The band edge of a layered potential

(a) A particle on the line has H = −d²/dx² + V (ħ²/2m = 1). V is periodic, and each period has layers of widths w = (1, 1, 1/2) and heights h = (0, 4, 3). Enclose the bottom E₀ of the spectrum.
(b) As in (a), with h = (0, 4, 8).

Bounds are rounded outwards (lower ones down, upper ones up), the free gap is rounded down, and the rank-one test's sum is rounded up. Percentages come from the rounded numbers as printed.

(a) The bottom belongs to a periodic function, and H ≥ V + W′ − W² for any W. The mean of V is μ = (4 + 3/2)/(5/2) = 11/5, an upper bound. With W′ = μ − V, W passes the interfaces at 0, 11/5, 2/5, 0 plus a constant, so centring it gives E₀ ≥ 11/5 − (11/10)² = 99/100 = 0.99.

On one period −d²/dx² ≥ Δ(1 − |1⟩⟨1|), with Δ ≤ 4π²/(Σw)², the free gap, and |1⟩ the normalized constant. By Cauchy–Schwarz, H ≥ E if E < Δ and Σw/(h + Δ − E) ≤ Σw/Δ. Here 16π²/25 > 25/4 = Δ, and E = 33/20 passes the rank-one test: 5/23 + 5/43 + 5/76 ≤ 0.39946 ≤ 2/5. So E₀ ≥ 33/20 = 1.65.

For an upper bound let g be periodic with mean zero and g″ = V − μ, so that ∫Vg = −∫g′². At depth t in each layer, the first-order correction is
  g = 3/20 + t − 11t²/10: ∫g′² = 31/75, ∫g² = 527/6000
  g = 1/20 − 6t/5 + 9t²/10: ∫g′² = 9/25, ∫g² = 149/2000
  g = −1/4 + 3t/5 + 2t²/5: ∫g′² = 49/150, ∫g² = 107/12000
In all ∫g′² = 11/10, ∫g² = 137/800 and ∫(V − μ)g² = −13/250. So 1 + g gives E₀ ≤ 11/5 + (−11/10 − 13/250)/(5/2 + 137/800) = 18899/10685 < 1.769.

So 1.650 ≤ E₀ ≤ 1.769, a gap of 27% of the depth below V's mean (0.434). Numerically (uncertified) E₀ ≈ 1.7660. On the same scale the lower bounds 0.990 and 1.650 miss it by 179% and 27%, and the upper bounds 2.200 and 1.769 by 100% and 0.69%.

(b) The mean of V is μ = (4 + 4)/(5/2) = 16/5, an upper bound. With W′ = μ − V, W passes the interfaces at 0, 16/5, 12/5, 0 plus a constant, so centring it gives E₀ ≥ 16/5 − (8/5)² = 16/25 = 0.64.

Here 16π²/25 > 25/4 = Δ, and E = 2 passes the rank-one test: 4/17 + 4/33 + 2/49 ≤ 0.3974 ≤ 2/5. So E₀ ≥ 2.

At depth t in each layer, the first-order correction is
  g = −1/10 + 2t − 8t²/5: ∫g′² = 76/75, ∫g² = 81/500
  g = 3/10 − 6t/5 + 2t²/5: ∫g′² = 52/75, ∫g² = 41/500
  g = −1/2 − 2t/5 + 12t²/5: ∫g′² = 14/25, ∫g² = 263/3000
In all ∫g′² = 34/15, ∫g² = 199/600 and ∫(V − μ)g² = −4/125. So 1 + g gives E₀ ≤ 16/5 + (−34/15 − 4/125)/(5/2 + 199/600) = 20288/8495 < 2.389.

So 2.000 ≤ E₀ ≤ 2.389, a gap of 46% of the depth below V's mean (0.845). Numerically (uncertified) E₀ ≈ 2.3546. On the same scale the lower bounds 0.640 and 2.000 miss it by 203% and 42%, and the upper bounds 3.200 and 2.389 by 100% and 4.1%.